Boundary terms in a cluster bound for the Hubbard model on the rectangular lattice at n = 1

Spin-½ electrons move on an infinite two-dimensional lattice. The bond vectors, in the lattice basis, are of two types:
  α (chains): (1,0), with t = 1
  β (between chains): (0,1), with t = 0.3
Each site has four bonds.

  H = −Σ_bonds t T_ij + Σ_sites (U/2) q_i²,

with T_ij = Σ_σ (c†_iσ c_jσ + h.c.) and q_i = n_i − 1. Here U = 10. There is n = 1 electron per site, and e is the ground-state energy per site.

Take the cluster 00 01 10 11 20 21, with sites numbered 1 to 6 in that order. Sites are named by position, so 10 is the site at (1,0). Which equalities between the means of equivalent operators raise its lower bound on e most, starting from equal weights?

Bounds are rounded outwards (lower ones down, upper ones up). Gaps and percentages come from the printed numbers.

Averaging a ground state over the lattice's symmetries keeps its energy and gives equivalent terms equal means. So if a cluster operator h has the same total coefficient, for each type of term, as one cell of H, then e = ⟨h⟩, which is at least the lowest level λ of h over all sectors of particle number and Sᶻ. Particle–hole symmetry makes a chemical potential unnecessary. A cluster's means refer to the lowest state of h, or to a mixture if there are several. The cluster has the bonds α 13 24 35 46, β 12 34 56. Equal weights give
  h = −0.25(T_13 + T_24 + T_35 + T_46) − 0.1(T_12 + T_34 + T_56) + (5/6)(q_1² + q_2² + q_3² + q_4² + q_5² + q_6²),
and e ≥ −0.4480. The largest sector has 400 states. Some of the means that should agree are (uncertified)
  q_1² 0.063, q_3² 0.105;
  T_12 0.272, T_34 0.117.

Upper bounds come from trial states. Uncorrelated sites, filled at random so as to minimize just the on-site terms, have energy 0. A Hartree–Fock state in a doubled cell (local spins up to 0.48, hardly any net spin) gives e ≤ −0.2145. Separate strips holding 3/4 of the bonds, in matrix-product states of bond dimension 120, give e ≤ −0.2715. A gap is the distance from a lower bound to −0.2715, relative to the energy 0.2715 gained over the uncorrelated sites.

If operators F and G are equivalent in the lattice, a multiple of F − G may be added to h, and the best one forces ⟨F⟩ = ⟨G⟩. Below, operators are averaged over the permutations generated by (1 2)(3 4)(5 6) and (1 5)(2 6). We write S_i for the spin at i, X_ij = Σ_σ (c†_iσ c_jσ + h.c.)(n_i,−σ − ½), Y_ij = Σ_σ (c†_iσ c_jσ + h.c.)(n_i,−σ − n_j,−σ)² and S_ij = ½ c†_i σ c_j + h.c. (σ being the Pauli matrices). For the five types of operator whose means disagree most, among simple ones on up to three orbitals, imposing just the most violated relation gives
  S_3·S_4 − S_1·S_2, with mean 0.235: e ≥ −0.4326;
  T_12 − T_34, with mean 0.155: e ≥ −0.4449;
  Y_12 − Y_34, with mean 0.150: e ≥ −0.4441;
  q_3² − q_1², with mean 0.042: e ≥ −0.4081;
  q_3² T_24 − q_1² T_24, with mean 0.033: e ≥ −0.4356.
Each step below makes such trials and keeps the best, reoptimizing all coefficients. An arrow is a translation, and ~ another symmetry.
step | F | G | their sites | ⟨F⟩, ⟨G⟩ before | both after | lower bound | its rise as a share of the starting gap
1 | q_3² | q_1² | 10 → 00 | 0.105, 0.063 | 0.076 | −0.4081 | 23%
2 | T_12 | T_34 | 00 01 → 10 11 | 0.523, 0.051 | 0.205 | −0.3623 | 26%
3 | q_3² S_1·S_4 | q_1² S_2·S_3 | 10 00 11 ~ 00 01 10 | 0.006, −0.013 | 0.001 | −0.3545 | 4.4%
4 | S_1·S_23 | S_3·S_14 | 00 01 10 ~ 10 00 11 | 0.004, −0.035 | −0.011 | −0.3520 | 1.4%
5 | X_32 | X_14 | 10 01 ~ 00 11 | 0.016, 0.009 | 0.014 | −0.3516 | 0.2%
6 | Y_34 | Y_12 | 10 11 → 00 01 | 0.134, 0.127 | 0.133 | −0.3513 | 0.2%
7 | S_1·S_2 | S_3·S_4 | 00 01 → 10 11 | −0.080, −0.086 | −0.084 | −0.3513 | 0%

Steps 3, 4, 5, 6 and 7 bring in operators that h did not contain. Rounded to three decimals, the final certificate adds to h
  2.655(q_3² − q_1²) + 0.252(T_12 − T_34) + 0.517(q_3² S_1·S_4 − q_1² S_2·S_3) + 0.159(S_1·S_23 − S_3·S_14) + 0.127(X_32 − X_14) + 0.087(Y_34 − Y_12) + 0.004(S_1·S_2 − S_3·S_4).
With 0, 1, 2, … electrons the lowest levels are about 5.00, 2.44, 0.50, 0.19, −0.11, −0.23, −0.351, −0.23, −0.11, 0.19, 0.50, 2.44, 5.00. The proved minimum gives e ≥ −0.3513.

Optimizing the weights of H's terms imposes 2 relations and gives −0.3623. Whole families, with P_ij = c†_i↑ c†_i↓ c_j↓ c_j↑ + h.c. and R_kij = c†_k↑ c†_k↓ (c_i↓ c_j↑ + c_j↓ c_i↑) + h.c., add to that:
family | more relations | lower bound | share of that gap closed
+ q_k² S_i·S_j | 3 | −0.3540 | 9.1%
+ S_i·S_j | 1 | −0.3560 | 6.9%
+ S_k·S_ij | 1 | −0.3597 | 2.9%
+ X_ij | 1 | −0.3598 | 2.8%
+ q_k² T_ij | 2 | −0.3620 | 0.3%
+ Y_ij | 1 | −0.3620 | 0.3%
+ R_kij | 1 | −0.3621 | 0.2%
+ q_k T_ij | 1 | −0.3622 | 0.1%
+ the families on up to two orbitals together | 6 | −0.3548 | 8.3%
+ the families on up to three orbitals together | 14 | −0.3511 | 12%
The single families' largest mismatches at the optimized weights are q_1² S_3·S_4 0.005 against q_3² S_1·S_2 −0.017; S_3·S_4 −0.123 against S_1·S_2 −0.306; S_1·S_23 −0.003 against S_3·S_14 −0.048; X_32 0.022 against X_14 0.007; q_1² T_34 0.014 against q_3² T_12 0.008; Y_12 0.183 against Y_34 0.168; R_314 0.028 against R_123 0.026; q_1 T_23 −0.026 against q_3 T_14 −0.028.
The families q_i q_j, P_ij and q_i² q_j², with three relations in all, gain next to nothing alone and have no row. The last row took 0.3 s from a warm start, and the seven chosen relations reach 99.8% of its gain over their starting point.

The gap 0.0796 of the best bound splits among the terms of H by the difference of their uncertified means:
term | coefficient per site | mean in the bound | in the best trial state | part of the gap
q_i² | 5 | 0.069 | 0.050 | −0.095
T_ij on α bonds | −1 | 0.655 | 0.512 | 0.143
T_ij on β bonds | −0.3 | 0.140 | 0.035 | 0.032

Result: −0.3511 ≤ e ≤ −0.2715, a gap of 29%. The lower bound comes from adding the families on up to three orbitals together, by a separate certificate that is not shown. The best mean-field energy found, −0.2145, is too high by 0.0570 to 0.1366.